Slowest relaxation of a stirred mixture of 3 species

N particles react by
2A ⇌ A + B, k = 1 forward, 3 back
2A ⇌ 2B, k = 1 forward, 9 back
A + C ⇌ 2B, k = 1 forward, 3 back
A + C ⇌ 2C, k = 1 forward, 3 back
B + C ⇌ 2C, k = 1 forward, 1 back
at rates k·nn′/N, or k·n(n − 1)/N for like reactants. Bound the master equation's least nonzero decay rate Δ, over all compositions, as N → ∞.

All bounds are rounded outwards (lower ones down, upper ones up). The percentage width comes from the printed bounds.

Write dp/dt = −Hp/N. Detailed balance holds at A:B:C = 3:1:1, so H is similar to a sum of positive terms hᵢⱼ, one for each pair of particles. Two particles: H = [[4,−3,0,−18,0,0], [−2,3,0,0,0,0], [0,0,2,−6,0,−6], [−2,0,−1,24,0,0], [0,0,0,0,1,−2], [0,0,−1,0,−1,8]] on AA,AB,AC,BB,BC,CC. So a pair term has norm at most 25.917.

Upper bounds. The fractions obey a′ = −3a² + 3ab − 2ac + 21b² + 3c², b′ = 3a² − 3ab + 2ac − 24b² − bc + c², c′ = 3b² + bc − 4c². Near an equilibrium, linear observables are eigenfunctions up to an error of order 1/√N, so each nonzero eigenvalue x of the linearized dynamics is at least Δ. Its matrix is minus the Jacobian. For example, by composition A:B:C,
3:1:1 has [[17,−51,0], [−17,58,−7], [0,−7,7]]/5, x(5x² − 82x + 119) = 0, so Δ ≤ (41 − √1086)/5 ≤ 1.6091.

Lower bounds. H² sums products of pair terms that coincide (≥ 0), share one particle (T) or are disjoint (R ≥ 0). If T + tR ≥ κH for n particles and some fixed t, averaging over the n-subsets of N particles gives T + tR(n − 3)/(N − 3) ≥ κH(N − 2)/(n − 2). For large N the left side is at most H², so Δ ≥ κ/(n − 2). For n = 3, κ is the least generalized eigenvalue away from the zero mode. On the class of connected states on which H acts:
AAA,AAB,AAC,ABB,ABC,ACC,BBB,BBC,BCC,CCC: H = [[12,−6,0,−18,0,0,0,0,0,0], [−6,10,0,−6,0,0,−54,0,0,0], [0,0,8,−6,−3,−6,0,−18,0,0], [−6,−2,−2,30,0,0,0,0,0,0], [0,0,−2,0,6,−2,−18,0,−6,0], [0,0,−2,0,−1,12,0,−6,0,−18], [0,−2,0,0,−1,0,72,0,0,0], [0,0,−2,0,0,−2,0,26,−2,0], [0,0,0,0,−1,0,0,−2,10,−6], [0,0,0,0,0,−2,0,0,−2,24]], T = [[114,−54,0,−216,0,0,324,0,0,0], [−54,168,12,−126,36,0,−2916,0,0,0], [0,12,40,−72,−21,−54,54,−72,54,108], [−72,−42,−24,384,6,6,0,36,0,0], [0,24,−14,12,34,−6,−936,12,−36,72], [0,0,−18,6,−3,102,18,−36,42,−468], [12,−108,2,0,−52,2,3456,0,0,0], [0,0,−8,12,2,−12,0,104,−54,30], [0,0,6,0,−6,14,0,−54,44,−150], [0,0,4,0,4,−52,0,10,−50,408]], κ = −1.769
That proves nothing.

Lower bounds on Δ as n grows. Knabe's version uses only the n-particle gap ε and the pair term's norm, and the other columns are κ/(n − 2):
n | largest matrix | gap ε of H ≥ | Knabe (ε − 25.917)/(n − 2) | t = 0 | t = 1 | t = 100 | seconds
3 | 10 | 1.807 | none | fails (≈ −1.8) | fails (≈ −1.8) | fails (≈ −1.8) | 0.01
4 | 15 | 2.99 | none | fails (≈ −0.20) | 0.0752 | 1.46 | 0.02
5 | 21 | 4.245 | none | 0.151 | 0.460 | 1.548 | 0.03
7 | 36 | 6.961 | none | 0.416 | 0.770 | 1.581 | 0.03
10 | 66 | 11.38 | none | 0.567 | 0.981 | 1.594 | 0.04
15 | 136 | 19.19 | none | 0.664 | 1.16 | 1.6007 | 0.09
25 | 351 | 35.21 | 0.404 | 0.729 | 1.32 | 1.6046 | 0.7

So 1.6046 ≤ Δ ≤ 1.6091, a width of 0.28% of the upper bound. A worst state (uncertified) at n = 25, t = 100 has mean composition 59:19:22%, against 60:20:20% for the best equilibrium above.